A ring of 20 squares around 1/2 of a flux quantum

A · B · ·
C D E F G
H I J ○ K
L M N O P
Q R S T ·

A flux f = 1/2 threads the hole ○, and the lettered unit squares are field-free, with Neumann walls. Bound the lowest eigenvalue λ₁ of the continuum magnetic Laplacian.

Bounds, including those on the difference between two levels, are rounded outwards (lower ones down, upper ones up). Gaps and that difference come from the printed bounds.

For an upper bound, let ψ have constant modulus, and let its phase change only across the strips from the hole to the outside: F and K of length 1; OT of length 2; HIJ of length 3. They add like resistors, to Σ1/length = 17/6, so λ₁ ≤ π²/(20×17/6) ≤ 0.175.

From below, split ψ into its means on the squares and a remainder, which costs at least π². That gives 1/λ₁ ≤ 1/a + 1/π², where a is the lowest level of the squares' graph Laplacian, with the phase π on NO and ST. Less 0.0395, that matrix has these Gaussian pivots:

square | neighbours | diagonal | pivot
A | C | 0.9605 | 0.961
B | E | 0.9605 | 0.961
C | A D H | 2.9605 | 1.919
D | C E I | 2.9605 | 2.439
E | B D F J | 3.9605 | 2.509
F | E G | 1.9605 | 1.562
G | F K | 1.9605 | 1.320
H | C I L | 2.9605 | 2.303
I | D H J M | 3.9605 | 2.767
J | E I N | 2.9605 | 1.804
K | G P | 1.9605 | 1.166
L | H M Q | 2.9605 | 2.360
M | I L N R | 3.9605 | 2.772
N | J M O S | 3.9605 | 2.703
O | N P T | 2.9605 | 2.591
P | K O | 1.9605 | 0.747
Q | L R | 1.9605 | 1.379
R | M Q S | 2.9605 | 1.330
S | N R T | 2.9605 | 1.169
T | O S | 1.9605 | 0.00076

All 20 are positive, so a > 0.0395 and λ₁ ≥ 0.0393. On Crouzeix–Raviart triangles of diameter h:

h | edges | Liu's bound | linear Ritz | gap/Ritz | time
1 | 133 | 0.0445 | 0.0584 | 24% | 10 ms
1/2 | 506 | 0.0478 | 0.0534 | 10% | 30 ms
1/4 | 1972 | 0.0493 | 0.0516 | 4.5% | 60 ms
1/8 | 7784 | 0.04998 | 0.05086 | 1.7% | 0.3 s

Given Liu's bound on a higher level, Lehmann–Goerisch with quartic elements encloses two.

f | graph bound | given | λ₁ | λ₂ | strips' bound
1/12 | 0.00197 | λ₃ ≥ 0.436 | 0.002536 to 0.002538 | 0.3247 to 0.3248 | π²/2040 ≤ 0.00484
1/6 | 0.00770 | λ₃ ≥ 0.459 | 0.009868 to 0.009870 | 0.2986 to 0.2988 | π²/510 ≤ 0.0194
1/4 | 0.0163 | λ₃ ≥ 0.483 | 0.02105 to 0.02107 | 0.2690 to 0.2691 | 3π²/680 ≤ 0.0436
1/3 | 0.0266 | λ₃ ≥ 0.505 | 0.03416 to 0.03417 | 0.2414 to 0.2415 | 2π²/255 ≤ 0.0775
5/12 | 0.0355 | λ₃ ≥ 0.52 | 0.04563 to 0.04564 | 0.2207 to 0.2208 | 5π²/408 ≤ 0.121
1/2 | 0.0393 | λ₃ ≥ 0.526 | 0.05041 to 0.05042 | 0.2128 to 0.2129 | 3π²/170 ≤ 0.175

At f = 1/2 they avoid crossing by 0.162 to 0.163, and the lower quartic state has these probabilities, in percent and uncertified:

8.0   · 4.5   ·   ·
7.5 6.3 4.4 1.8 0.3
7.3 6.5 5.2   ○ 0.2
7.3 6.6 5.3 3.4 1.4
7.4 6.7 5.6 4.3   ·